Is Seidl's plan optimal for two electrons with a softened Coulomb repulsion?

On a continuous line, the unit cells from x = 0 to 9 have constant densities ρ = A 0.05, B 0.1, C 0.25, D 0.4, E 0.45, F 0.35, G 0.25, H 0.1, J 0.05. Pairs at distance d repel with w = 1/√(d² + 20.25). V is the least mean repulsion of any plan, a joint distribution of the 2 positions with density ρ.

Bounds on V are rounded outwards (lower ones down, upper ones up), and percentages come from the printed numbers. Numbers after “at least” are rounded down, and those after “within” up, as is the constant κ.

With ∫xρ = 8.95 and ∫x²ρ ≈ 46.37, the mean d² of a pair is at most 2(46.37 − 80.1/2) ≈ 12.6, which would need a fixed centre of mass. As w is falling and convex in d², V ≥ 0.174.

The running totals of ρ are 0.05, 0.15, 0.4, 0.8, 1.25, 1.6, 1.85, 1.95, 2. Seidl's plan puts particles where they reach t and t + 1, for t uniform in (0, 1), moving linearly through
t | positions | repulsion, at the unrounded positions
0 | 0, 4.44 | 0.158
0.05 | 1, 4.56 | 0.174
0.15 | 2, 4.78 | 0.189
0.25 | 2.4, 5 | 0.192
0.4 | 3, 5.43 | 0.196
0.6 | 3.5, 6 | 0.194
0.8 | 4, 6.8 | 0.189
0.85 | 4.11, 7 | 0.187
0.95 | 4.33, 8 | 0.172
1 | 4.44, 9 | 0.156
Integrating over t gives V ≤ 0.18749397. The plan would be optimal if w were convex in d, but w is concave below d ≈ 3.18. The tangent at d = 5.73 stays under w down to 0, and using it on that stretch makes w convex and gives V ≥ 0.17975790. The two differ because neighbours come within 2.43.

A plan on cell centres becomes a continuous one, with the same distances, when all particles slide together across their cells. This one gives V ≤ 0.18552:
probability | cells | d | repulsion, rounded
0.05 | AF | 5 | 0.14866
0.1 | BF | 4 | 0.16609
0.25 | CG | 4 | 0.16609
0.05 | DE | 1 | 0.21693
0.2 | DF | 2 | 0.20307
0.1 | DH | 4 | 0.16609
0.05 | DJ | 5 | 0.14866
0.2 | EE | 0 | 0.22222

For a lower bound, take any plan and round each coordinate up or down at random, independently and without bias, to a mesh of spacing h. That adds a variance of h²/6 on average, so if w″ ≤ κ the repulsion rises by at most κh²/6 for each pair. Here w″ peaks at d² = 30.375, and κ = 0.00223 suffices. Whatever the plan, each cell's weight goes equally to its ends, giving node occupations m. So for any potential u on the nodes, the rounded plan costs at least the mesh bound, Σmu + min(repulsion − Σu), minimized over all their configurations. For h = 1, with an optimal u rounded:
x = 0, 1, 2, 3, 4, 5, 6, 7, 8, 9: m = 0.025, 0.075, 0.175, 0.325, 0.425, 0.4, 0.3, 0.175, 0.075, 0.025; u = 0.00602, 0.02345, 0.04088, 0.05969, 0.07429, 0.069, 0.05157, 0.03276, 0.01533, 0
Rounded down, Σmu is 0.109989 and the minimum is 0.073638, with particles at 0 and 5.

Finer meshes, with upper bounds from sliding plans across cells of side h (the best of which stands for V in gap/V), give
h | nodes | mesh bound | κh²/6, rounded up | V ≥ | V ≤ | gap/V | time
1 | 10 | 0.18362 | 0.00038 | 0.18324 | 0.18552 | 1.2% | 0.02 s
1/2 | 19 | 0.18440 | 0.00010 | 0.18430 | 0.18489 | 0.32% | 0.01 s
1/4 | 37 | 0.184568 | 0.000024 | 0.184544 | 0.184686 | 0.077% | 0.01 s
1/8 | 73 | 0.184597 | 0.000006 | 0.184591 | 0.184627 | 0.020% | 0.01 s
1/16 | 145 | 0.1846087 | 0.0000015 | 0.1846072 | 0.1846163 | 0.0049% | 0.04 s
1/32 | 289 | 0.18461137 | 0.00000037 | 0.18461100 | 0.18461323 | 0.0012% | 0.1 s

In the finest mesh plan, particles can coincide, and the centre of mass has variance 0.45, against 1.0 in Seidl's. A particle's mean distance to its nearest neighbour, by its cell, is (uncertified)
cell | A | B | C | D | E | F | G | H | J
Seidl's plan | 4.00 | 3.17 | 2.58 | 2.56 | 3.25 | 2.49 | 2.69 | 3.28 | 4.11
mesh plan | 4.92 | 4.13 | 3.70 | 2.97 | 0.51 | 3.22 | 3.71 | 4.18 | 4.99

The best of these bounds are 0.18461100 ≤ V ≤ 0.18461323, so Seidl's plan is too high by at least 1.5%. Changing the range in w = 1/√(d² + s), and taking the better of the mesh h = 1/16 and the bounds from Seidl's plan:
s | V ≥ | V ≤ | Seidl's plan | which is
2.25 | 0.3139 | 0.3140 | 0.3140 | optimal, as the tangent at d = 1.91 leaves w unchanged at all its distances
6.25 | 0.264416 | 0.264448 | 0.264767 | too high by at least 0.12%
49 | 0.12989 | 0.12991 | 0.13210 | too high by at least 1.6%
182.25 | 0.071803 | 0.071805 | 0.072425 | too high by at least 0.86%